Bounds from concavity in the attractive Hubbard model on the ladder with decorated rungs at n = 2/3

Spin-½ electrons move on an infinite one-dimensional lattice with sites A, B and C in each cell. Each cell's bonds, with the far end's cell offset in brackets, are of two types:
  α (legs): A–A(1), C–C(1)
  β (rungs): A–B, B–C
Coordination numbers are 3 for A and C, and 2 for B.

  H = −Σ_bonds t T_ij + Σ_sites U d_i,

with T_ij = Σ_σ (c†_iσ c_jσ + h.c.), n_i = n_i↑ + n_i↓ and d_i = n_i↑ n_i↓. Here t = 1 and U = −2. There are n = 2/3 electrons per site, or 2 per cell, and e is the ground-state energy per site. What do energy bounds at other values of U prove about w = ⟨∂H/∂U⟩ per site, in any ground state at U = −2?

Bounds on e and w are rounded outwards (lower ones down, upper ones up). Gaps come from the printed numbers.

Here w = (2/3)⟨d_i on A and C⟩ + (1/3)⟨d_i on B⟩, averaged over equivalent terms. The ground state at U = −2 is a trial state at any other U, so e(U) ≤ e(−2) + (U + 2)w. A lower bound at a larger U therefore limits w from below, and one at a smaller U from above.

Lower bounds come from Anderson's argument. In a symmetry-averaged state equivalent terms have equal means, so one cell of H − μ Σ n_i has the same mean as any cluster operator h with the same total coefficient for each type of term. That mean is at least the lowest level of h over all particle numbers. The equivalent sites are A ~ C. The coefficients are optimized on the sites A0 A1 B1 A2, and then on A0 B0 C0 A1 B1 C1 A2 C2, there with T_ij and S_i·S_j allowed on further pairs (S_i the spin at i), in 9 s a point. Sites are named by position, so B1 is site B of cell 1. Upper bounds are from matrix-product states of bond dimension up to 56. The gap between the two is given relative to the energy that the upper bound gains over uncorrelated sites, filled at random so as to minimize just the on-site terms.

At U = −2, with sites numbered from 1 as listed, the coefficients on four sites, at μ = −1.62, round to
  h = −2(T_12 + T_24)/2 − 2 T_23 − 4 d_2 − 2 d_3 + 3.24 n_2 + 1.62 n_3.
With 0, 1, 2, … electrons the lowest levels are about 0.00, −0.82, −2.155, −2.155, −2.155, −1.79, −1.73, 1.76, 3.72. The proved minimum gives e ≥ [−2.1547 − 1.62 × 2]/3 ≥ −1.799.

At U = −4, the coefficients on four sites, at μ = −2.46, round to
  h = −2(T_12 + T_24)/2 − 2 T_23 − 0.19(d_1 + d_4)/2 − 7.81 d_2 − 4 d_3 + 0.09(n_1 + n_4)/2 + 4.83 n_2 + 2.46 n_3.
The levels are about 0.00, −0.46, −1.593, −1.566, −1.590, −1.33, −1.38, 1.89, 2.76. The proved minimum gives e ≥ [−1.5935 − 2.46 × 2]/3 ≥ −2.172. A separate certificate, not shown, has less rounded coefficients, and its own minimum over all particle numbers gives −2.171.

The table's other lower bounds, including all those on 8 sites, come from separate certificates that are not shown. Unless stated otherwise, what follows uses the better lower bound in each row.
U | lower bound, 4 sites | lower bound, 8 sites | upper bound | uncorrelated sites | gap
−8 | −3.163 | −3.068 | – | – | –
−6 | −2.634 | −2.517 | – | – | –
−4 | −2.171 | −2.030 | −1.924 | −1.333 | 18%
−3 | −1.973 | −1.819 | – | – | –
−2 | −1.799 | −1.633 | −1.504 | −0.667 | 15%
−1.5 | −1.721 | −1.550 | – | – | –
−1 | −1.650 | −1.474 | −1.343 | −0.333 | 13%
−0.5 | −1.585 | −1.404 | – | – | –
0 | −1.526 | −1.341 | – | – | –

The chords from U = −2 are:
  to −8: w ≤ (−1.504 + 3.068)/6 ≤ 0.261
  to −6: w ≤ (−1.504 + 2.517)/4 ≤ 0.254
  to −4: w ≤ (−1.504 + 2.030)/2 ≤ 0.263
  to −3: w ≤ (−1.504 + 1.819) ≤ 0.315
  to −1.5: w ≥ (−1.550 + 1.504)/0.5 ≥ −0.092
  to −1: w ≥ (−1.474 + 1.504) ≥ 0.030
  to −0.5: w ≥ (−1.404 + 1.504)/1.5 ≥ 0.066
  to 0: w ≥ (−1.341 + 1.504)/2 ≥ 0.081
So 0.081 ≤ w ≤ 0.254, from U = 0 and −6. The trial state has 0.180 (uncertified). With four sites the range is −0.011 to 0.277. The short chord to −1.5 is not the best, and over so small a step the gap 0.129 amounts to 0.26 in w.

At U = −4 the best chords go to −1 and −8: w ≥ (−1.474 + 1.924)/3 ≥ 0.150 and w ≤ (−1.924 + 3.068)/4 ≤ 0.286, against 0.237 in the trial state.
At U = −1 the best chords go to 0 and −4: w ≥ (−1.341 + 1.343) ≥ 0.002 and w ≤ (−1.343 + 2.030)/3 ≤ 0.229, against 0.144 in the trial state.
These two ranges overlap, so they do not prove that w changes at all. Concavity also fills in the table: e(−1.75) is at least the average of −1.633 and −1.550, so at least −1.592, and at most −1.504 + 0.25 × (0.254) ≤ −1.440.